Ground state of 3 logarithmic charges on the interval (−1, 3) beside 3 fixed charges

3 classical unit charges move on the interval (−1, 3), with the pair energy −ln|x − x′|. Each also has the energy U(x) = −(1/2) ln|x + 1| − (1/2) ln|x| − 3 ln|x − 3|, from a charge 1/2 fixed at −1, a charge 1/2 fixed at 0 and a charge 3 fixed at 3. Find the lowest energy E₀, and how many charges lie on each side of 0.

Bounds, including the cost of any other n, are rounded outwards (lower ones down, upper ones up). Gaps come from the printed bounds.

With the order fixed, and the number n of charges left of 0, every term is convex, so the energy lies above its tangent plane and a stationary point is that sector's minimum. Following Stieltjes, let y = Π(x − x_i). The force on x_i from the other mobile charges is y″/(2y′), and must equal U′ = −(1/2)/(x + 1) − (1/2)/x − 3/(x − 3). So (x³ − 2x² − 3x)y″ + (8x² + x − 3)y′ vanishes at all 3 zeros of y, and is a multiple of y. The leading power fixes the factor as 30x + λ, with λ still free.

Moving 30xy to the left leaves a tridiagonal eigenvalue problem for λ:
1 ↦ −30x
x ↦ −22x² + x − 3
x² ↦ −12x³ − 2x² − 12x
x³ ↦ −9x³ − 27x²
The leading minors of λ minus this matrix, by the three-term recursion, are
λ
λ² − λ − 90
λ³ + λ² − 356λ − 180
λ⁴ + 10λ³ − 671λ² − 3060λ + 27540

The last has 4 real roots. Each gives a y with a different n, as isolating its zeros in interval arithmetic shows, so every sector is covered. Σx and E use the unrounded zeros.
λ | Σx | zeros | n | E, at least
−28.56 | −1.63 | −0.91, −0.57, −0.15 | 3 | −6.1458
−9 | 0 | −0.87, −0.377, 1.247 | 2 | −8.6235
4.683 | 1.14 | −0.809, 0.472, 1.478 | 1 | −8.668602
22.877 | 2.656 | 0.173, 0.8, 1.683 | 0 | −6.2686
Each sector attains its E, so −8.668602 ≤ E₀ ≤ −8.668601, with n = 1. Any other n costs at least 0.045 more. For n = 1, y ≈ x³ − 1.140x² − 0.8809x + 0.5643.

Cluster bounds, for comparison. Averaging over all subsets of m charges, E is 6/(m(m − 1)) times the mean energy of a subset in the weaker field tU, with t = (m − 1)/2. The same equation gives a subset's minimum. The last column is the gap per pair, relative to the unit coupling.
m | t | best positions | minimum | factor | lower bound | gap
2 | 1/2 | −0.794, 1.189 | −3.36206 | 3 | −10.087 | 47%